A particle in a hexomino

· A B C
D E F ·

A to F are unit squares. Bound the lowest eigenvalue λ of the continuum −∇² in the lettered region, with ψ = 0 on its walls. Which shared edges matter most to the lower bound?

Bounds are rounded outwards (lower ones down, upper ones up). Gaps, losses and percentages come from the printed bounds.

Enlarging the region lowers λ, so the enclosing 4×2 box gives λ ≥ π²(1/16 + 1/4) ≥ 3.084. Rounding it into a disc of the same area 6 also lowers it (Faber–Krahn), so λ ≥ 2.4048²π/6 ≥ 3.028. Along a wall-to-wall chord of length ℓ, the kinetic energy is at least π²/ℓ² per unit probability. Summed over the axis-parallel chords through a point, 1/ℓ² is 1/9 + 1/4 = 13/36 in A, B, E and F; 1/9 + 1 = 10/9 in C and D. So λ ≥ 13π²/36 ≥ 3.564.

The inscribed 2×2 rectangle ABEF gives λ ≤ π²/2 ≤ 4.935. A better trial state mixes the normalized ground states of three rectangles, each extended by zero: u₁ on ABEF (2×2, level 4.935), u₂ on ABC (3×1, level 10.97) and u₃ on DEF (3×1, level 10.97). Where they overlap, (∫uᵢuⱼ, ∫∇uᵢ·∇uⱼ) is (0.486, 1.74) for u₁u₂ and u₁u₃. These are rounded to the safe side, and ψ = 10u₁ + u₂ + u₃ has ∫ψ² ≥ 121.44 and ∫|∇ψ|² ≤ 585.04, so λ ≤ 4.818.

Hersch's method gives each shared edge its own number p, and adds p∫ψ² over that edge to the energy on one side and −p∫ψ² on the other, which changes nothing in total. Each square then separates into intervals with these Robin coefficients at their ends (∞ at walls), and λ is at least the lowest square's level. The table gives each interval's two coefficients and its ground state, with rounded constants and coordinates measured within the square, and adds up the exact levels, each rounded down.

square | x ends: ground state | y ends: ground state | level ≥
A | (∞, 0): sin(πx/2) | (−0.3, ∞): sin(1.35(1−y)) | 2.46 + 1.82 = 4.28
B | (0, 2.4): cos(1.13x) | (0.3, ∞): sin(1.74(1−y)) | 1.27 + 3.03 = 4.30
C | (−2.4, ∞): sinh(2.36(1−x)) | (∞, ∞): sin(πy) | −5.56 + 9.86 = 4.30
D | (∞, −2.4): sinh(2.36x) | (∞, ∞): sin(πy) | −5.56 + 9.86 = 4.30
E | (2.4, 0): cos(1.13(1−x)) | (∞, 0.3): sin(1.74y) | 1.27 + 3.03 = 4.30
F | (0, ∞): cos(πx/2) | (∞, −0.3): sin(1.35y) | 2.46 + 1.82 = 4.28

Hence λ ≥ 4.28, set by A and F. Subdividing tightens this. Each row below uses the optimal p on its grid for the lower bound, and Rayleigh–Ritz with piecewise biquadratic functions for the upper one. Graded parts grow as 1:3:5:… from both ends.

parts per side | numbers p | functions | lower | upper | gap/upper | time
1 | 6 | 13 | 4.30 | 4.60 | 6.5% | 7 ms
2 equal | 36 | 73 | 4.38 | 4.53 | 3.3% | 10 ms
4 equal | 168 | 337 | 4.444 | 4.515 | 1.6% | 30 ms
8 equal | 720 | 1441 | 4.478 | 4.510 | 0.71% | 80 ms
8 graded | 720 | 1441 | 4.492 | 4.508 | 0.35% | 80 ms
16 graded | 2976 | 5953 | 4.5022 | 4.5066 | 0.098% | 0.3 s

The certificate's 4.28 closes 76% of the gap between the chords' 3.564 and the upper bound 4.5066.

The undivided squares give 4.305 with optimal p. Here one edge at a time is held at p = 0, a plain Neumann cut, and the others are re-optimized.

edge | size of its best p | λ ≥ | loss
B–C or D–E | 2.40 | 3.871 | 0.434
A–E or B–F | 0.32 | 4.212 | 0.093
A–B or E–F | 0.03 | 4.304 | 0.001